A particle in a wavy disc with the harmonics 1, 2 and 3

A hard wall follows (ρ cos t, ρ sin t), with ρ = 1 + 0.15 cos t + 0.15 cos 2t − 0.05 cos 3t. Bound the lowest eigenvalue λ of the continuum −∇² inside.

Bounds, including those on the sums u and v, are rounded outwards (lower ones down, upper ones up). Percentages come from the printed bounds.

The area is 1.02375π, so Faber–Krahn gives λ ≥ 5.649. In polar coordinates, these two sums solve −∇²ψ = k²ψ exactly, for k = 2.38 and 2.48:

u = J₀(2.38r) + 0.37 J₁(2.38r) cos θ + 0.49 J₂(2.38r) cos 2θ − 0.36 J₃(2.38r) cos 3θ
v = J₀(2.48r) + 0.44 J₁(2.48r) cos θ + 0.5 J₂(2.48r) cos 2θ − 0.31 J₃(2.48r) cos 3θ

Along the part of the wall that symmetry doesn't repeat, with each term rounded to three decimals and left out if that gives zero:

t | r | u on the wall | v on the wall
0° | 1.250 | −0.251 + 0.129 + 0.238 − 0.110 = 0.006 | −0.292 + 0.132 + 0.243 − 0.101 = −0.018
15° | 1.239 | −0.243 + 0.128 + 0.206 − 0.076 = 0.015 | −0.284 + 0.132 + 0.211 − 0.071 = −0.012
30° | 1.205 | −0.212 + 0.124 + 0.118 = 0.030 | −0.256 + 0.131 + 0.121 = −0.004
45° | 1.141 | −0.150 + 0.114 + 0.065 = 0.029 | −0.197 + 0.124 + 0.061 = −0.012
60° | 1.050 | −0.048 + 0.092 − 0.109 + 0.078 = 0.013 | −0.099 + 0.103 − 0.115 + 0.073 = −0.038
75° | 0.944 | 0.084 + 0.053 − 0.172 + 0.043 = 0.008 | 0.033 + 0.061 − 0.182 + 0.041 = −0.047
90° | 0.850 | 0.211 − 0.175 = 0.036 | 0.162 − 0.188 = −0.026
105° | 0.796 | 0.285 − 0.056 − 0.139 − 0.029 = 0.061 | 0.239 − 0.066 − 0.150 − 0.027 = −0.004
120° | 0.800 | 0.279 − 0.107 − 0.081 − 0.041 = 0.050 | 0.233 − 0.127 − 0.087 − 0.039 = −0.020
135° | 0.859 | 0.199 − 0.150 − 0.035 = 0.014 | 0.150 − 0.176 − 0.033 = −0.059
150° | 0.945 | 0.083 − 0.176 + 0.099 = 0.006 | 0.032 − 0.203 + 0.105 = −0.066
165° | 1.020 | −0.012 − 0.184 + 0.185 + 0.052 = 0.041 | −0.063 − 0.208 + 0.195 + 0.049 = −0.027
180° | 1.050 | −0.048 − 0.184 + 0.219 + 0.078 = 0.065 | −0.099 − 0.207 + 0.230 + 0.073 = −0.003

A fine grid with a bound on the second derivative proves u ≥ 0.0034 and v ≤ −0.0024 on the whole wall. As v(0) = 1, a nodal domain of v lies inside, so λ ≤ 2.48² = 6.1504. If u were negative somewhere inside, that nodal domain would have the level 2.38², and so by Faber–Krahn an area of at least 1.020π. For r ≤ 0.1, |Jₘ(x)| ≤ (x/2)ᵐ/m! gives u ≥ J₀(0.238) − 0.048 > 0. The remaining area 1.01375π is too small. So u is positive, and by Barta λ ≥ 2.38² = 5.6644. Linear programs for the coefficients, which must leave a margin for the gaps in the grid, give:

highest order | lower | upper | gap/upper | time
0 | 3.70 | 9.27 | 60% | 0.2 s
1 | 4.34 | 8.01 | 46% | 0.3 s
2 | 5.24 | 6.59 | 20% | 0.3 s
4 | 5.73 | 6.10 | 6.1% | 0.6 s
7 | 5.85 | 5.97 | 2.0% | 0.7 s
11 | 5.900 | 5.924 | 0.41% | 1.0 s
17 | 5.9094 | 5.9151 | 0.096% | 1.3 s

The best lower bound, 5.9094, beats Faber–Krahn by 4.6%.